Three lower bounds compared for a quadratic-plus-quartic potential in three dimensions

(a) A particle in three dimensions has H = −∇² + V with V = r⁴/2 + r² (ħ²/2m = 1). E₀ is its lowest energy with angular momentum ℓ = 2. Bound E₀ by a solvable potential, by a factorization and by Temple's inequality.
(b) As in (a), with V = r⁴/2 + 2r².

Bounds are rounded outwards (lower ones down, upper ones up), and energy variances are rounded up. Gaps, percentages and ratios of misses come from the rounded numbers as printed.

(a) Writing ψ = r²Yf(r), with Y a spherical harmonic, makes f a radial function in 7 dimensions, with ∇²f = f″ + 6f′/r and weight r⁶.

The harmonic potential V₀ = 25r²/9 has levels eₙ = (5/3)(4n + 7). Since
  V − V₀ + 128/81 = r⁴/2 − 16r²/9 + 128/81 = (1/2)(r² − 16/9)² ≥ 0
min–max gives E₀ ≥ 35/3 − 128/81 = 817/81.

For real W(r), integrating ‖f′ + Wf‖² by parts gives H = A†A + U, with A = d/dr + W and U = V + div W − W², where div W = W′ + 6W/r (it is enough to treat f that vanish near r = 0). As A†A ≥ 0, E₀ ≥ inf U, and a number lies under U if the difference can be written with no negative term. With W = br² + ar, U = (1/2 − b²)r⁴ − 2abr³ + (1 − a²)r² + 8br + 7a, and inf U is largest near a = 1.49 and b = 0.208. For W = r²/5 + 3r/2,
  div W = 8r/5 + 21/2 and W² = r⁴/25 + 3r³/5 + 9r²/4
  U = 23r⁴/50 − 3r³/5 − 5r²/4 + 8r/5 + 21/2
  U − 83/8 = 23r⁴/50 − 3r³/5 − 5r²/4 + 8r/5 + 1/8 = (r − 3/2)²(23r²/50 + 39r/50 + 11/200) + r/100 + 1/800 ≥ 0
so E₀ ≥ 83/8 = 10.375.

Let E₁ be the next level in this sector. The harmonic potential V₀ = 4r² has levels eₙ = 2(4n + 7). Since
  V − V₀ + 9/2 = r⁴/2 − 3r² + 9/2 = (1/2)(r² − 3)² ≥ 0
min–max gives E₁ ≥ 22 − 9/2 = 35/2. If E₁ ≥ ρ, then (H − E₀)(H − ρ) ≥ 0, so a state of mean energy η < ρ and variance σ² gives Temple's bounds η − σ²/(ρ − η) ≤ E₀ ≤ η.

For f = φ = e^(−11r²/12), (H − 77/6)f = (r⁴/2 − 85r²/36)φ. Averaging over the normalized φ², ⟨rⁿ⁺²⟩/⟨rⁿ⟩ = 3(n + 7)/11, so ⟨r²⟩ = 21/11, ⟨r⁴⟩ = 567/121, ⟨r⁶⟩ = 1701/121 and ⟨r⁸⟩ = 66339/1331. Then
  (f, (H − 77/6)f) = ⟨r⁴/2 − 85r²/36⟩ = 567/242 − 595/132 = −3143/1452
  ‖(H − 77/6)f‖² = ⟨r⁸/4 − 85r⁶/36 + 7225r⁴/1296⟩ = 66339/5324 − 16065/484 + 50575/1936 = 114821/21296
so η = 77/6 − 3143/1452 = 15491/1452 and σ² = 114821/21296 − (3143/1452)² < 0.707. Thus E₀ ≥ 15491/1452 − 0.707/(35/2 − 15491/1452) > 10.565.

So 10.565 ≤ E₀ ≤ 10.669, a gap of 0.98% of the height above the bottom of the well. Numerically (uncertified) E₀ ≈ 10.6310. On the same scale the lower bounds 10.086, 10.375 and 10.565 miss it by 5.1%, 2.4% and 0.62%, and the upper by 0.36%. Here Temple's inequality comes 0.256/0.066 ≈ 3.9 times closer than the factorization.

(b) The harmonic potential V₀ = 4r² has levels eₙ = 2(4n + 7). Since
  V − V₀ + 2 = r⁴/2 − 2r² + 2 = (1/2)(r² − 2)² ≥ 0
min–max gives E₀ ≥ 14 − 2 = 12.

With W = br² + ar, U = (1/2 − b²)r⁴ − 2abr³ + (2 − a²)r² + 8br + 7a, and inf U is largest near a = 1.75 and b = 0.177. For W = r²/6 + 7r/4,
  div W = 4r/3 + 49/4 and W² = r⁴/36 + 7r³/12 + 49r²/16
  U = 17r⁴/36 − 7r³/12 − 17r²/16 + 4r/3 + 49/4
  U − 367/30 = 17r⁴/36 − 7r³/12 − 17r²/16 + 4r/3 + 1/60 = r(r − 11/8)²(17r/36 + 103/144) + (3/256)(r − 1)² + 41r/9216 + 19/3840 ≥ 0
so E₀ ≥ 367/30 > 12.233.

With the same comparison to V₀ = 4r², min–max gives E₁ ≥ 22 − 2 = 20.

For f = φ = e^(−r²), (H − 14)f = (r⁴/2 − 2r²)φ. Averaging over the normalized φ², ⟨rⁿ⁺²⟩/⟨rⁿ⟩ = (n + 7)/4, so ⟨r²⟩ = 7/4, ⟨r⁴⟩ = 63/16, ⟨r⁶⟩ = 693/64 and ⟨r⁸⟩ = 9009/256. Then
  (f, (H − 14)f) = ⟨r⁴/2 − 2r²⟩ = 63/32 − 7/2 = −49/32
  ‖(H − 14)f‖² = ⟨r⁸/4 − 2r⁶ + 4r⁴⟩ = 9009/1024 − 693/32 + 63/4 = 2961/1024
so η = 14 − 49/32 = 399/32 and σ² = 2961/1024 − (49/32)² = 35/64. Thus E₀ ≥ 399/32 − (35/64)/(20 − 399/32) = 95599/7712 > 12.396.

So 12.396 ≤ E₀ ≤ 12.469, a gap of 0.59% of the height above the bottom of the well. Numerically (uncertified) E₀ ≈ 12.4403. On the same scale the lower bounds 12.000, 12.233 and 12.396 miss it by 3.5%, 1.7% and 0.36%, and the upper by 0.23%. Here Temple's inequality comes 0.2073/0.0443 ≈ 4.7 times closer than the factorization.